Handy–Bessis bounds for the potential x³ + 0.25x on x > 0

A particle is held in x > 0 by a hard wall, where ψ = 0. It has H = ½p² + V, with V = x³ + 0.25x and ħ = m = 1. Bound the lowest level, E₀.

Bounds, including derived ones, are rounded outwards (lower ones down, upper ones up). Unless stated otherwise, widths come from the printed numbers.

The lowest state has no node, so μₜ = ∫xᵗψ dx are the moments of a positive measure. For a test function h, (H − E)h = R with
  R = −0.5h″ + (x³ + 0.25x − E)h.
At E = E₀, ∫Rψ dx = −σh(0), where σ = 0.5|ψ′| at x = 0. Taking h = xᵗ gives
  μₜ₊₃ + 0.25μₜ₊₁ − Eμₜ − 0.5t(t − 1)μₜ₋₂ + σδₜ₀ = 0
With μ₀ = 1, in terms of E, μ₁, μ₂ and μ₃,
  σ = E − 0.25μ₁ − μ₃
  μ₄ = Eμ₁ − 0.25μ₂
  μ₅ = 1 + Eμ₂ − 0.25μ₃
  μ₆ = (48μ₁ − 4Eμ₁ + μ₂ + 16Eμ₃)/16

Their Hankel matrix must be positive, also when weighted by x. For instance,
  μ₂μ₄ − μ₃² = Eμ₁μ₂ − 0.25μ₂² − μ₃² ≥ 0
  μ₃μ₅ − μ₄² = (16μ₃ − 16E²μ₁² + 8Eμ₁μ₂ − μ₂² + 16Eμ₂μ₃ − 4μ₃²)/16 ≥ 0
Where that fails, some h has R > 0 and is not negative at a wall, which the integral above forbids at E₀. At E = 1.7,
  h = x³ − 4x² + 4.2x + 0.1
  h″ = 6x − 8
  R = x⁶ − 4x⁵ + 4.45x⁴ − 2.6x³ + 7.85x² − 10.115x + 3.83
R is positive for x > 0, with minimum 0.20 at x ≈ 0.763. As h > 0 too, the local energy E + R/h exceeds E, and E₀ > 1.7 (Barta).
At E = 2.7,
  h = x⁵ − 5.6x⁴ + 9.6x³ − 2.5x² − 4.5x + 0.01
  h″ = 20x³ − 67.2x² + 57.6x − 5
  R = x⁸ − 5.6x⁷ + 9.85x⁶ − 6.6x⁵ + 13.02x⁴ − 36.535x³ + 39.225x² − 16.6475x + 2.473
R is positive for x > 0, with minimum 0.049 at x ≈ 0.389. Here h(0) = 0.01, and h changes sign at x ≈ 0.00222 and 1.86. Kept only where h < 0, so that hR < 0, the test function is a trial state of energy below E, so E₀ < 2.7.
The table has the best bounds found as more moments are used, each with an exactly checked h. Diagonalization guides the search for E. The interval's width is relative to the first excitation energy, E₁ − E₀ ≈ 4.08.

moments up to | matrix size | E₀ | width | seconds
x⁴ | 3 | ≥ −0.1 | — | 0.03
x⁶ | 4 | ≥ 1.9 | — | 0.03
x⁸ | 5 | [2.01, 2.66] | 0.16 | 0.04
x¹⁰ | 6 | [2.448, 2.64] | 0.047 | 0.05
x¹² | 7 | [2.462, 2.498] | 0.0088 | 0.05
x¹⁴ | 8 | [2.4828, 2.4888] | 0.0015 | 0.06
x¹⁶ | 9 | [2.48511, 2.48595] | 2.1×10⁻⁴ | 0.07
x²⁰ | 11 | [2.4854833, 2.485515] | 7.8×10⁻⁶ | 0.1
x²⁴ | 13 | [2.48548764, 2.4854886] | 2.4×10⁻⁷ | 0.1

With moments up to x¹⁰: leaving out the matrix weighted by x changes the unrounded width by less than 3%. Any positive factor may multiply both the measure and the test function, which changes the recursion. With moments up to x¹⁰, and factors scaled to the diagonalized state's size:

factor | E₀ | width
exp(−0.7x) | [2.439, 2.55] | 0.027
exp(−2x) | [2.436, 2.519] | 0.020
exp(−5x) | [2.36, 2.527] | 0.041
exp(−0.4x²) | [2.470, 2.497] | 0.0066
exp(−x²) | [2.48504, 2.4873] | 5.5×10⁻⁴
exp(−2x²) | [−26.0, 2.58] | 7.0

With the factor exp(−x²),
  R = −0.5h″ + 2xh′ + (x³ − 2x² + 0.25x + 1 − E)h
  μₜ₊₃ − 2μₜ₊₂ + 0.25μₜ₊₁ + [(2t + 1) − E]μₜ − 0.5t(t − 1)μₜ₋₂ + σδₜ₀ = 0
At E = 2.45,
  h = x⁵ − 10x⁴ + 24x³ − 5x² + 74x + 0.03
  h′ = 5x⁴ − 40x³ + 72x² − 10x + 74
  h″ = 20x³ − 120x² + 144x − 10
  R = x⁸ − 12x⁷ + 44.25x⁶ − 46.95x⁵ + 24.5x⁴ − 50.02x³ + 65.69x² − 31.2925x + 4.9565
R is positive for x > 0, with minimum 0.057 at x ≈ 0.404. Also h > 0, so E₀ > 2.45.
At E = 2.492,
  h = x⁵ − 4x³ − 0.1x² − 22.6x + 0.002
  h′ = 5x⁴ − 12x² − 0.2x − 22.6
  h″ = 20x³ − 24x − 0.2
  R = x⁸ − 2x⁷ − 3.75x⁶ + 16.408x⁵ − 23.4x⁴ + 17.145x³ − 5.9048x² + 0.5197x + 0.097016
R is positive for x > 0, with minimum 0.0032 at x ≈ 0.476. Here h(0) = 0.002, and h changes sign at x ≈ 8.85×10⁻⁵ and 2.68, so E₀ < 2.492.

moments up to | E₀ with this factor | width | seconds
x⁴ | ≥ 0.9 | — | 0.1
x⁶ | [2.36, 2.77] | 0.10 | 0.02
x⁸ | [2.458, 2.4899] | 0.0078 | 0.04
x¹⁰ | [2.48504, 2.4873] | 5.5×10⁻⁴ | 0.04
x¹² | [2.48529, 2.485514] | 5.5×10⁻⁵ | 0.05
x¹⁴ | [2.485477, 2.485494] | 4.2×10⁻⁶ | 0.06
x¹⁶ | [2.48548775, 2.4854886] | 2.1×10⁻⁷ | 0.08

Let E* be the lowest level for V = x³ + 0.125x. With test functions exp(−x²) h,
  R = −0.5h″ + 2xh′ + (x³ − 2x² + 0.125x + 1 − E)h
  μₜ₊₃ − 2μₜ₊₂ + 0.125μₜ₊₁ + [(2t + 1) − E]μₜ − 0.5t(t − 1)μₜ₋₂ + σδₜ₀ = 0
  σ = −1 + E − 0.125μ₁ + 2μ₂ − μ₃
  μ₄ = −3μ₁ + Eμ₁ − 0.125μ₂ + 2μ₃
  μ₅ = 1 − 6μ₁ + 2Eμ₁ − 5.25μ₂ + Eμ₂ + 3.875μ₃
At E = 2.2,
  h = x³ − 0.3x² + 6x + 0.04
  h′ = 3x² − 0.6x + 6
  h″ = 6x − 0.6
  R = x⁶ − 2.3x⁵ + 6.725x⁴ − 7.1975x³ − 0.17x² + 1.805x + 0.252
R is positive for x > 0, with minimum 0.072 at x ≈ 0.928. Also h > 0, so E* > 2.2.
At E = 2.386,
  h = x⁵ + 0.2x⁴ − 4.86x³ − 0.1x² − 23.2x + 0.001
  h′ = 5x⁴ + 0.8x³ − 14.58x² − 0.2x − 23.2
  h″ = 20x³ + 2.4x² − 29.16x − 0.2
  R = x⁸ − 1.8x⁷ − 5.135x⁶ + 18.259x⁵ − 22.2847x⁴ + 13.96446x³ − 4.3634x² + 0.335325x + 0.098614
R is positive for x > 0, with minimum 0.0039 at x ≈ 0.601. Here h(0) = 0.001, and h changes sign at x ≈ 4.31×10⁻⁵ and 2.73, so E* < 2.386.
Moments up to x¹⁶ put E* in [2.38144298, 2.3814439], and E* − E₀ in [−0.10404562, −0.10404385].